The second gap of the optical superlattice 5 cos 2x − 4 cos 8x

An atom on the infinite line has H = −d²/dx² + V with V = 5 cos 2x − 4 cos 8x, of period π, in recoil units. Bound the gap between bands 2 and 3.

Bounds are rounded outwards (lower ones down, upper ones up). Percentages, and bounds on the gap for this V, come from the printed numbers.

V is even, so by Floquet theory gap n lies between the levels aₙ and bₙ that grow out of cos nx and sin nx. Here they are a₂ and b₂, of period π. Adding the amplitudes gives V ≥ v = −9.

a₂ is the second level among 1, cos 2x, cos 4x, …, where
V × 1 = 5 cos 2x − 4 cos 8x
V cos 2x = 2.5 + 2.5 cos 4x − 2 cos 6x − 2 cos 10x
V cos 4x = 2.5 cos 2x − 2 cos 4x + 2.5 cos 6x − 2 cos 12x
V cos 6x = −2 cos 2x + 2.5 cos 4x + 2.5 cos 8x − 2 cos 14x
Twice the mean of f(H − E)g, for f and g up to cos 6x, is the matrix

  [−2E, 5, 0, 0]
  [5, 4 − E, 2.5, −2]
  [0, 2.5, 14 − E, 2.5]
  [0, −2, 2.5, 36 − E]

At E = 5.37 its pivots in Gaussian elimination (exact in sign) are −10.7, 0.958, 2.10 and −1.87. As two are negative, min–max gives a₂ < 5.37. On the omitted waves H − E ≥ q² + v − E, where q ≥ 8 is the wave number. So the Schur complement is at least the matrix minus Σ uuᵀ/(q² + v − E), with u each wave's column of couplings. For the lower bound take E = 5.29:

omitted | u | denominator
cos 8x | (−4, 0, 0, 2.5) | 64 − 9 − 5.29 = 49.71
cos 10x | (0, −2, 0, 0) | 100 − 9 − 5.29 = 85.71
cos 12x | (0, 0, −2, 0) | 144 − 9 − 5.29 = 129.71
cos 14x | (0, 0, 0, −2) | 196 − 9 − 5.29 = 181.71

The entries that change are
(1, 1): −10.58 − 16/49.71 ≈ −10.90187
(1, 4): 0 + 10/49.71 ≈ 0.20117
(2, 2): −1.29 − 4/85.71 ≈ −1.33667
(3, 3): 8.71 − 4/129.71 ≈ 8.67916
(4, 4): 30.71 − 6.25/49.71 − 4/181.71 ≈ 30.56226

The pivots become −10.9, 0.957, 2.15 and 0.634. As only one is negative, a₂ ≥ 5.29.

b₂ is the lowest level among sin 2x, sin 4x, sin 6x, …, where
V sin 2x = 2.5 sin 4x + 2 sin 6x − 2 sin 10x
V sin 4x = 2.5 sin 2x + 2 sin 4x + 2.5 sin 6x − 2 sin 12x
V sin 6x = 2 sin 2x + 2.5 sin 4x + 2.5 sin 8x − 2 sin 14x
V sin 8x = 2.5 sin 6x + 2.5 sin 10x − 2 sin 16x
Up to sin 8x the matrix is

  [4 − E, 2.5, 2, 0]
  [2.5, 18 − E, 2.5, 0]
  [2, 2.5, 36 − E, 2.5]
  [0, 0, 2.5, 64 − E]

At E = 3.5 its pivots are 0.500, 2.00, −3.63 and 62.2. As one is negative, b₂ < 3.5. For the lower bound take E = 3.44:

omitted | u | denominator
sin 10x | (−2, 0, 0, 2.5) | 100 − 9 − 3.44 = 87.56
sin 12x | (0, −2, 0, 0) | 144 − 9 − 3.44 = 131.56
sin 14x | (0, 0, −2, 0) | 196 − 9 − 3.44 = 183.56
sin 16x | (0, 0, 0, −2) | 256 − 9 − 3.44 = 243.56

The entries that change are
(1, 1): 0.56 − 4/87.56 ≈ 0.51432
(1, 4): 0 + 5/87.56 ≈ 0.05710
(2, 2): 14.56 − 4/131.56 ≈ 14.52960
(3, 3): 32.56 − 4/183.56 ≈ 32.53821
(4, 4): 60.56 − 6.25/87.56 − 4/243.56 ≈ 60.47220

The pivots become 0.514, 2.38, 2.83 and 59.7. As none is negative, b₂ ≥ 3.44.

So 1.79 ≤ a₂ − b₂ ≤ 1.93. With other numbers of waves in each sector:

waves | b₂ | a₂ | uncertainty/gap | time
2 | [3.41, 3.57] | [4.2, 6.1] | 111% | 2 ms
3 | [3.446, 3.493] | [5.21, 5.53] | 20% | 2 ms
4 | [3.447, 3.493] | [5.293, 5.361] | 6.2% | 2 ms
5 | [3.4509, 3.4521] | [5.300, 5.332] | 1.8% | 2 ms
6 | [3.451048, 3.451098] | [5.3029, 5.3055] | 0.14% | 2 ms
7 | [3.4510502, 3.4510558] | [5.30310, 5.30325] | 0.0084% | 2 ms
8 | [3.4510502, 3.4510557] | [5.303107, 5.303119] | 0.00094% | 2 ms

The gap therefore lies in [1.8520513, 1.8520688].

Perturbatively, a₂ − b₂ is about twice the amplitude for scattering from wave number −2 to 2. Keeping only forward steps:
−2 → 0 → 2: 2.5×2.5/4 ≈ 1.563
Twice that is about 3.13, which is 1.69 times the true value.

Changing one amplitude:

amplitude of cos 8x | a₂ − b₂
4 | [2.40, 2.41]
0 | [2.12, 2.13]
−2 | [1.98, 1.99]
−4 | [1.85, 1.86]
−8 | [1.59, 1.60]
−12 | [1.35, 1.36]